Eight spin-½ electrons on Haldane's sphere at 2l = 17 with Coulomb repulsion, total spin 1

N = 8 spin-½ electrons share the 18 orbitals of one Landau level on a sphere, a finite shell with l = 17/2. That is the value 2l = (5/2) N − 3 of Halperin's singlet ν = 2/5 state. With n_m the number of pairs of angular momentum 2l − m (spin triplets for odd m, singlets otherwise), and Haldane's pseudopotentials V_m as coefficients,
H = 0.9344 n₀ + 0.474 n₁ + 0.3608 n₂ + 0.3053 n₃ + 0.2714 n₄ + 0.2482 n₅ + 0.2314 n₆ + 0.2186 n₇ + 0.2087 n₈ + 0.2008 n₉ + 0.1945 n₁₀ + 0.1895 n₁₁ + 0.1855 n₁₂ + 0.1823 n₁₃ + 0.1799 n₁₄ + 0.1781 n₁₅ + 0.177 n₁₆ + 0.1764 n₁₇.
These are the rounded values for 1/r (in units of e²/εℓ) in the n = 0 Landau level, with r the chord in magnetic lengths ℓ and radius √(17/2). There is no neutralizing background. Bound the lowest energy E with total spin S = 1.

Bounds are rounded outwards (lower ones down, upper ones up), and the certificate's constant down. Gaps come from the printed numbers.

The 18 numbers n_m ≥ 0 sum to 28, of which S(S + 1)/2 + 3N(N − 2)/8 = 19 are triplets. Spread evenly over the pair states they give 8.988, the mean energy of all 4,151,196 states with S = S_z = 1. The best S = 1 vector in 206,986 occupation states (46 s) gives E ≤ 7.190. Gaps to the upper bound are given as shares of the 1.798 gained below that mean.

Minimizing ⟨H⟩ over mean n_m, under conditions that every state obeys, bounds E from below. The rank-k density multipole has the square G_k = 8 + 2 Σ R_k(m) n_m ≥ 0, where the 6j symbol in R_k(m) = 18(−1)^m{17/2 17/2 17−m; 17/2 17/2 k} makes it a polynomial in x = (17 − m)(18 − m)/161.5 − 1: R₁ = x, R₂ = (969 x² + 6 x − 323)/640. The spin density gives G′_k = 24 + 2 (Σ_triplet − 3 Σ_singlet) R_k n_m ≥ 0.
With G₁ alone, the minimum 6.620 has n₅ = 13, n₆ = 9 and n₇ = 6, where R₁ ≈ −0.034, −0.183, −0.319 and G₁ = 0.
With G₁ and G₂ alone, the minimum 6.965 has n₃ ≈ 4.37, n₄ = 9, n₅ ≈ 8.46 and n₁₇ ≈ 6.17, where R₂ ≈ −0.365, −0.479, −0.503, 1.000 and G₁ = G₂ = 0.
With G₁, …, G₃ alone, the minimum 7.048 has n₃ ≈ 9.55, n₄ ≈ 7.70, n₁₀ ≈ 1.30, n₁₁ ≈ 9.45 and n₁₂ ≈ 0.00350, where R₃ ≈ −0.402, −0.205, 0.296, 0.110, −0.117 and G₁ = G₂ = G₃ = 0.
With G₁, …, G₈ alone, the minimum 7.049 has n₃ ≈ 9.69, n₄ ≈ 7.42, n₈ ≈ 0.593, n₁₀ ≈ 0.600, n₁₁ ≈ 9.31 and n₁₂ ≈ 0.385, where R₇ ≈ −0.074, −0.330, −0.004, −0.324, −0.079, 0.260 and G₁ = G₂ = G₃ = G₇ = 0.
Each row gives the bound, and the multipole that its minimum violates most (relative to its constant term), both from unrounded n_m.
conditions | E ≥ | gap | worst multipole | time
G_k, k ≤ 1 | 6.620 | 32% | G₂ = −18 | 2 ms
G_k, k ≤ 2 | 6.965 | 13% | G₇ = −12 | 2 ms
G_k, k ≤ 3 | 7.048 | 7.9% | G₉ = −1.5 | 3 ms
G_k, k ≤ 4 | 7.048 | 7.9% | G₉ = −1.5 | 4 ms
G_k, k ≤ 5 | 7.048 | 7.9% | G₉ = −1.5 | 4 ms
G_k, k ≤ 6 | 7.048 | 7.9% | G₉ = −1.5 | 4 ms
G_k, k ≤ 8 | 7.049 | 7.8% | G₉ = −1.6 | 6 ms
G_k, k ≤ 10 | 7.049 | 7.8% | all ≥ 0 | 8 ms
all G_k, G′_k | 7.049 | 7.8% | all ≥ 0 | 50 ms
Onsager's choice, subtracting the potential's own multipole expansion, gives 5.779 (gap 78%).

A rounded certificate for the full linear program subtracts
0.086 G₁ + 0.038 G₂ + 0.011 G₃ + 0.001 G₇
from H, leaving the constant −1.08800 and pair energies ≥ 0.29024. So E ≥ 28·0.29024 − 1.08800 ≥ 7.038. The best trial state's excess of 0.152 over that sits, by unrounded values, in n₁ (25%), G₃ (22%), G₂ (20%), n₂ (13%), G₇ (6%) and n₅ (3%), with the other 11% in smaller terms. The unrounded certificate, which isn't printed, proves the stronger 7.049.

For cubic O, O†O + OO† has no three-body part, so it constrains the n_m too. Its positivity for O = a†a†a† (T1: 46 blocks up to 6×6, 60 ms) leaves the bound as it is. Adding O = a†a†a (T2: 51 blocks up to 18×18, 0.4 s) gives 7.101 (gap 4.9%). In all, 7.101 ≤ E ≤ 7.190, with the lower bound from the run with T2, whose own certificate isn't printed.

The mean n_m for m ≤ 9 at each optimum, and the structure factor from all the unrounded n_m (uncertified):
m | x | spread evenly | linear program | + T1, T2 | best trial
0 | 0.89 | 1.84 | 0 | 0.00 | 0.0003
1 | 0.68 | 4.10 | 0 | 0.00 | 0.69
2 | 0.49 | 1.63 | 0 | 1.97 | 2.91
3 | 0.30 | 3.60 | 9.77 | 8.97 | 6.10
4 | 0.13 | 1.42 | 7.30 | 2.05 | 1.76
5 | −0.03 | 3.10 | 0 | 2.72 | 3.35
6 | −0.18 | 1.21 | 0 | 0.79 | 1.09
7 | −0.32 | 2.61 | 0 | 0.99 | 2.47
8 | −0.44 | 1.00 | 0 | 1.13 | 1.01
9 | −0.55 | 2.11 | 1.48 | 2.06 | 2.32
G_k/8 for k = 1, …, 12, linear program: 0, 0, 0, 0.66, 3.32, 0.97, 0, 0.62, 0, 1.22, 1.45, 0.67.
+ T1, T2: 0.00, 0.04, 0.18, 0.80, 2.25, 1.31, 0.87, 0.62, 0.45, 0.62, 0.65, 0.81.
Best trial: 0.003, 0.10, 0.37, 0.94, 1.50, 1.30, 1.05, 0.85, 0.76, 0.75, 0.77, 0.81.

The same conditions, spin by spin:
S | E ≥ | E ≤
0 | 7.102 | 7.156
1 | 7.101 | 7.190
2 | 7.101 | 7.210
3 | 7.100 | 7.231
4 | 7.137 | 7.257
No spin is excluded for the ground state. A Zeeman term −B S_z forces S = 4 when B > 0.157.